Temple and Schur bounds for Cu₄Ni₂ as an open chain of 6

Sites 1, 3, 5, 6 are Cu²⁺ (s = 1/2); sites 2, 4 are Ni²⁺ (s = 1). H = Σ J Sᵢ·Sⱼ over 5 bonds (model values, cm⁻¹):
J = 80 on 3–4
J = 60 on 1–2, 2–3, 4–5
J = 30 on 5–6
Bound E(S), the lowest energy of total spin S, and find the ground state's spin.

Bounds are rounded outwards (lower ones down, upper ones up), and the squared elements w and the terms of Schur's sum are rounded up. Errors and differences come from the printed numbers.

With S(…) summing spins, H is H₀ = 60 S₁·S₂ + 60 S₄·S₅ + 60 S(1,2,4,5)·S₃ plus V = −60 S₁·S₃ + 20 S₃·S₄ − 60 S₃·S₅ + 30 S₅·S₆. If S(1,2), S(4,5), S(1,2,4,5) and S(1…5) have spins a, b, c and d, H₀ has Kambe's levels ε = 30 a(a+1) + 30 b(b+1) − 30 c(c+1) + 30 d(d+1) − 187.5. Piece by piece,
  −60 S₁·S₃ ≥ −60×(1/2)×(1/2) = −15
  20 S₃·S₄ ≥ −20×(1/2)×(1 + 1) = −20
  −60 S₃·S₅ ≥ −60×(1/2)×(1/2) = −15
  30 S₅·S₆ ≥ −30×(1/2)×(1/2 + 1) = −22.5
So V ≥ −15 − 20 − 15 − 22.5 = −72.5.

By Weyl, a sector's nth level is at least its nth ε − 72.5; ρ is this bound for n = 2. Its first Kambe state has ⟨H⟩ = η ≥ E, where each bond of V adds J × projection factors × the dot product of the groups it joins. V's squared elements w to other states follow from 6j symbols, and only nonzero ones are listed. Temple gives E ≥ η − Σw/(ρ − η) if η < ρ. The Schur complement gives E ≥ L if L < ρ and Σ w/(ε − 72.5 − L) ≤ η − L.

S = 1, 13 multiplets: (a, b, c, d) = (1/2, 1/2, 1, 1/2) at ε = −180, (1/2, 1/2, 0, 1/2) at −120, (1/2, 3/2, 2, 3/2) at −120, (3/2, 1/2, 2, 3/2) at −120, …
  η = −180 − 60×(−1/6)×(−1) + 20×(2/3)×(−1) − 60×(−1/6)×(−1) + 30×(−2/9)×(1/4) = −215, and ρ = −192.5.
  To (1/2, 1/2, 0, 1/2) at −120: w = (−3×60 + 12×20 + 3×60 − 30)²×1/432 < 102.1
  To (1/2, 3/2, 2, 3/2) at −120: w = 30²×5/27 < 166.7
  To (1/2, 3/2, 1, 1/2) at −90: w = (3×20 + 3×60 + 30)²×1/162 = 450
  To (3/2, 1/2, 1, 1/2) at −90: w = 60²×1/18 = 200
  To (1/2, 1/2, 1, 3/2) at −90: w = 30²×1/162 < 5.556
  To (1/2, 3/2, 1, 3/2) at 0: w = 30²×1/81 < 11.12
  Temple: E ≥ −215 − 935.476/22.5 ≥ −256.58, worse than Weyl's −252.5.
  Schur: L = −231.48 works, as 102.1/38.98 + 166.7/38.98 + 450/68.98 + 200/68.98 + 5.556/68.98 + 11.12/158.98 ≤ 2.62 + 4.277 + 6.524 + 2.9 + 0.081 + 0.07 = 16.472 ≤ 16.48.

S = 0, 6 multiplets: (a, b, c, d) = (1/2, 1/2, 1, 1/2) at ε = −180, (1/2, 1/2, 0, 1/2) at −120, (1/2, 3/2, 1, 1/2) at −90, (3/2, 1/2, 1, 1/2) at −90, …
  η = −180 − 60×(−1/6)×(−1) + 20×(2/3)×(−1) − 60×(−1/6)×(−1) + 30×(−2/9)×(−3/4) = −625/3, between −208.334 and −208.333, and ρ = −192.5.
  To (1/2, 1/2, 0, 1/2) at −120: w = (−60 + 4×20 + 60 + 30)²×1/48 < 252.1
  To (1/2, 3/2, 1, 1/2) at −90: w = (20 + 60 − 30)²×1/18 < 138.9
  To (3/2, 1/2, 1, 1/2) at −90: w = 60²×1/18 = 200
  Temple: E ≥ −208.334 − 591/15.833 ≥ −245.67.
  Schur: L = −222.42 works, as 252.1/29.92 + 138.9/59.92 + 200/59.92 ≤ 8.426 + 2.319 + 3.338 = 14.083 ≤ 14.086.

Diagonalization certifies −222.8197 ≤ E(1) ≤ −222.8196. Errors from that upper end, relative to η − E ≈ −215 + 222.8196 = 7.8196, with Schur and Ritz keeping the lowest Kambe states exactly:
  Weyl: ≥ −252.5 (380%)
  Temple: ≥ −256.58 (432%)
  1 state: ≥ −231.48 (111%), ≤ −215 (100%)
  4 states: ≥ −229.40 (84%), ≤ −217.96 (62%)
  7 states: ≥ −222.99 (2.2%), ≤ −222.55 (3.4%)
  11 states: ≥ −222.8231 (0.045%), ≤ −222.807 (0.16%)
  12 states: ≥ −222.8229 (0.042%), ≤ −222.807 (0.16%)
Second-order perturbation theory, −215 − 102.1/60 − 166.7/60 − 450/90 − 200/90 − 5.556/90 − 11.12/180 ≈ −226.83, is too low by 51% of η − E.

For other spins Weyl gives E(2) ≥ −192.5 from (1/2, 3/2, 2, 3/2), E(3) ≥ −132.5 from (3/2, 3/2, 3, 5/2), E(4) ≥ 77.5 from (3/2, 3/2, 3, 7/2). So S = 1 is lowest, by between −222.42 + 222.8196 = 0.3996 and −208.333 + 222.8197 = 14.4867 cm⁻¹.